Barta's bound for the XY model on a ring of 17

For 17 spins 1/2, H = Σ (−SᵢˣSⱼˣ − SᵢʸSⱼʸ) over 17 bonds: the path 1–2–…–17, 1–17. Bound the lowest energy E with total Sᶻ = 1/2, and the step from E to the lowest energy with Sᶻ = 3/2.

Bounds are rounded outwards (lower ones down, upper ones up) unless marked “about”, and the stars' minima are rounded down. Errors and the step's range come from the printed bounds.

Every exchange element is −1/2, though the graph has odd loops, so E ≥ min Hψ/ψ for any ψ > 0 on the 24,310 configurations with 8 spins down. If a counts antiparallel bonds, ψ = 1 has Hψ/ψ = −0.5a. As a is at most 16 and averages 17×2×8×9/(17×16) = 9, −8 ≤ E ≤ −4.500.

Take ψ = tᵃ with t = 1.19. Exchanging an antiparallel bond's spins adds −½t^(the change in a) to the diagonal energy. The worst configuration at each a:
a | configurations | down spins of the worst | Hψ/ψ
16 | 17 | {1,3,5,7,9,11,13,15} | −½(2 + 14t⁻²) ≥ −5.944
14 | 476 | {1,2,5,7,9,11,13,15} | −½(2t² + 2 + 10t⁻²) ≥ −5.947
12 | 3332 | {1,2,5,6,9,11,13,15} | −½(4t² + 2 + 6t⁻²) ≥ −5.951
10 | 8330 | {1,2,5,6,9,10,13,15} | −½(6t² + 2 + 2t⁻²) ≥ −5.955
8 | 8330 | {1,2,5,6,9,10,13,14} | −½(8t²) ≥ −5.665
6 | 3332 | {1,2,3,4,7,8,11,12} | −½(6t²) ≥ −4.249
4 | 476 | {1…6,9,10} | −½(4t²) ≥ −2.833
2 | 17 | {1…8} | −½(2t²) ≥ −1.417
So E ≥ −5.955. Raising t worsens the row a = 10, and lowering it a = 14. Numerically, those values of a hold 25% and 24% of the true state's weight.

For comparison, a star of d bonds with Sᶻ = m has its lowest level at −Δ/4 − ½√((d+1)²/4 + (Δ² − 1)m²) if |m| ≤ (d − 1)/2, where Δ = 0 is the zz coupling. Its polarized states, at Δd/4, lie higher. H is half the sum of the stars of 2 bonds around every site, with the minima −½√(1.5² − 1×0.5²), so E ≥ ½(−17×0.708) = −6.018.

The eigenvector certifies −5.41898 ≤ E ≤ −5.41897. Barta's and Rayleigh's bounds, each optimized, with parameters counted after symmetry and errors relative to that upper end:
  tᵃ (1 parameter): −5.950 (9.8%) and −5.207 (3.9%)
  + pairs at distance 2 (2 parameters): −5.861 (8.2%) and −5.344 (1.4%)
  + all pairs (7 parameters): −5.41898 (<0.001%) and −5.41897 (<0.001%)
Rayleigh's best t is about 1.373, and at its unrounded value Barta's bound is about −7.5.

With 7 spins down, such functions give [−5.23444, −5.23443]. So by them alone the step lies between −5.23444 + 5.41897 = 0.18453 and −5.23443 + 5.41898 = 0.18455. That sector's eigenvector certifies [−5.23444, −5.23443], and the two eigenvectors put the difference in [0.18453, 0.18455].